Is there a gap in a qubit chain with the moves 0111 ↔ 1101 and 1011 ↔ 1110?

Each site of an infinite chain has the states |0⟩, |1⟩, and H = Σhᵢ, where hᵢ acts on 4 consecutive sites as P₁ + P₂ + P₃, with orthogonal projectors on
P₁: 3|0111⟩ − 2|1101⟩
P₂: |1011⟩ − |1110⟩
P₃: the span of |0100⟩, |0110⟩, |1000⟩
Bound Δ, the infimum of the positive spectrum over all finite defects and domain walls between zero-energy states.

All bounds are rounded outwards (lower ones down, upper ones up). The percentage width comes from the printed bounds, as does the percentage after “at least”, which is rounded down.

The moves conserve the count N(1). Up to period 3, the repeating patterns on which no term acts are 0, 1 and 01.

Upper bounds. H maps a finite defect in such patterns only to other shapes and positions of it, and any positive level among these is at least Δ (z is the Bloch phase per step, tried at ±1). A search of hundreds of defects for low levels gave these examples:
- …000 1 000… cannot move. On it H = 2.
- …000 1111 000… and …000 11011 000… form a closed class, which travels in steps of 1. On it 26H = [[57,−12−13z⁻¹], [−12−13z,99]]. At z = 1 the lowest level is (78 − √1066)/26 ≤ 1.745.
- …111 0 111… only hops, in steps of 2. On it 26H = 52 − 25z − 25z⁻¹. At z = 1 this is 1/13.

On 5 sites, h₁+h₂ splits the strings on which it acts into connected classes:
00100 (and 7 more with this spectrum): 1
00111 01101: [[9,−6], [−6,17]]/13, characteristic polynomial 13x² − 26x + 9, eigenvalues (13 − 2√13)/13, (13 + 2√13)/13
01000: 2
01011 01110 11010: [[13,−13,0], [−13,31,−12], [0,−12,8]]/26, characteristic polynomial x(26x² − 52x + 17), eigenvalues 0, (26 − 3√26)/26, (26 + 3√26)/26
01111 11011 11110: [[18,−12,0], [−12,21,−13], [0,−13,13]]/26, characteristic polynomial x(13x² − 26x + 11), eigenvalues 0, (13 − √26)/13, (13 + √26)/13
10110 11100: [[3,−1], [−1,1]]/2, characteristic polynomial 2x² − 4x + 1, eigenvalues (2 − √2)/2, (2 + √2)/2
10111 11101: [[31,−25], [−25,21]]/26, characteristic polynomial 26x² − 52x + 1, eigenvalues (26 − 5√26)/26, (26 + 5√26)/26

On 7 sites, h₁+h₂+h₃+h₄ has these lowest classes:
0101011 0101110 0111010 1101010: [[13,−13,0,0], [−13,44,−25,0], [0,−25,39,−12], [0,0,−12,8]]/26, characteristic polynomial 676x⁴ − 2704x³ + 2625x² − 592x + 4, eigenvalues 0.00697, 0.315, 1.01, 2.67
0101111 0111011 0111110 1101011 1101110 1111010: [[31,−25,0,0,0,0], [−25,52,−13,−12,0,0], [0,−13,31,0,−12,0], [0,−12,0,21,−13,0], [0,0,−12,−13,52,−25], [0,0,0,0,−25,21]]/26, eigenvalues 0.0133, 0.414, 0.879, 1.15, …
0111111 1101111 1111011 1111110: [[18,−12,0,0], [−12,39,−25,0], [0,−25,34,−13], [0,0,−13,13]]/26, characteristic polynomial 676x⁴ − 2704x³ + 2885x² − 862x + 9, eigenvalues 0.0108, 0.490, 1.01, 2.49
1001011 1001110 1011010 1110010: [[13,−13,0,0], [−13,31,−12,0], [0,−12,47,−13], [0,0,−13,13]]/26, characteristic polynomial 52x⁴ − 208x³ + 244x² − 88x + 9, eigenvalues 0.175, 0.353, 1.27, 2.20
1010111 1011101 1110101 (and 1 more with this spectrum): [[31,−25,0], [−25,52,−25], [0,−25,21]]/26, characteristic polynomial 676x³ − 2704x² + 2105x − 52, eigenvalues 0.0255, 1.02, 2.96

Lower bounds. Let εₘ be the least nonzero level of m consecutive terms with open ends. Terms more than 3 apart commute, so their products are ≥ 0, and ‖h‖ ≤ 1. Squaring the block and adding its translates, as Knabe did, then gives Δ ≥ (mεₘ − 3²)/(m − 3), which no length below makes positive. More flexibly, a semidefinite program makes Σᵢⱼhᵢhⱼ/(m − |i − j|) − γΣhᵢ/m + Y⊗1 − 1⊗Y ≥ 0 on the block, where Y acts on the excited states of m − 1 terms, within each class of strings that they connect. Over all translates Y cancels and only distant products are missing, so H² ≥ γH and Δ ≥ γ.
m | largest matrix | εₘ ≥ | in the class of | unknowns in Y | γ | seconds
4 | 7 | 0.00697 | 0101011 | 85 | 0.0230 | 0.3
5 | 10 | 0.0120 | 01010111 | 231 | 0.0320 | 0.7
6 | 20 | 0.0109 | 010101011 | 617 | 0.0361 | 2
7 | 34 | 0.0141 | 0101010111 | 1685 | 0.0436 | 4
8 | 52 | 0.0133 | 01010101011 | 4726 | 0.0473 | 29
9 | 74 | 0.0153 | 010101010111 | – | not run | 0.7

What mattered at m = 7. Each version of that inequality is limited by a worst block state (uncertified), whose products at distance 0, 1, … add up to about the best γ, in units of its energy. With Y = 0 it has 9, 28, 4, 22, 2, 22, 13% of its energy on successive terms, whereas Y forces equal shares.
version | % of its energy in the leading parts of h | products by distance | γ
Y = 0 | P₁: 72, P₂: 19, P₃: 9 | 1.000, −0.314, −0.711, −0.127, ≈0, ≈0, ≈0 | none
no products beyond distance 3 | P₂: 82, P₁: 18 | 1.0000, −0.3875, −0.9504, 0.3614 | 0.0234
full | P₂: 76, P₁: 24 | 1.0000, −0.4358, −0.9482, 0.4095, 0.0075, 0.0059, 0.0048 | 0.0436

So 0.0473 ≤ Δ ≤ 1/13, a width of 39% of the upper bound. The level ε₉ ≤ 0.0154, with 2, 30, 13, 18, 9, 10, 7, 6, 5% of its energy on successive terms, lies at least 67% below Δ: the ends put it inside the bulk gap.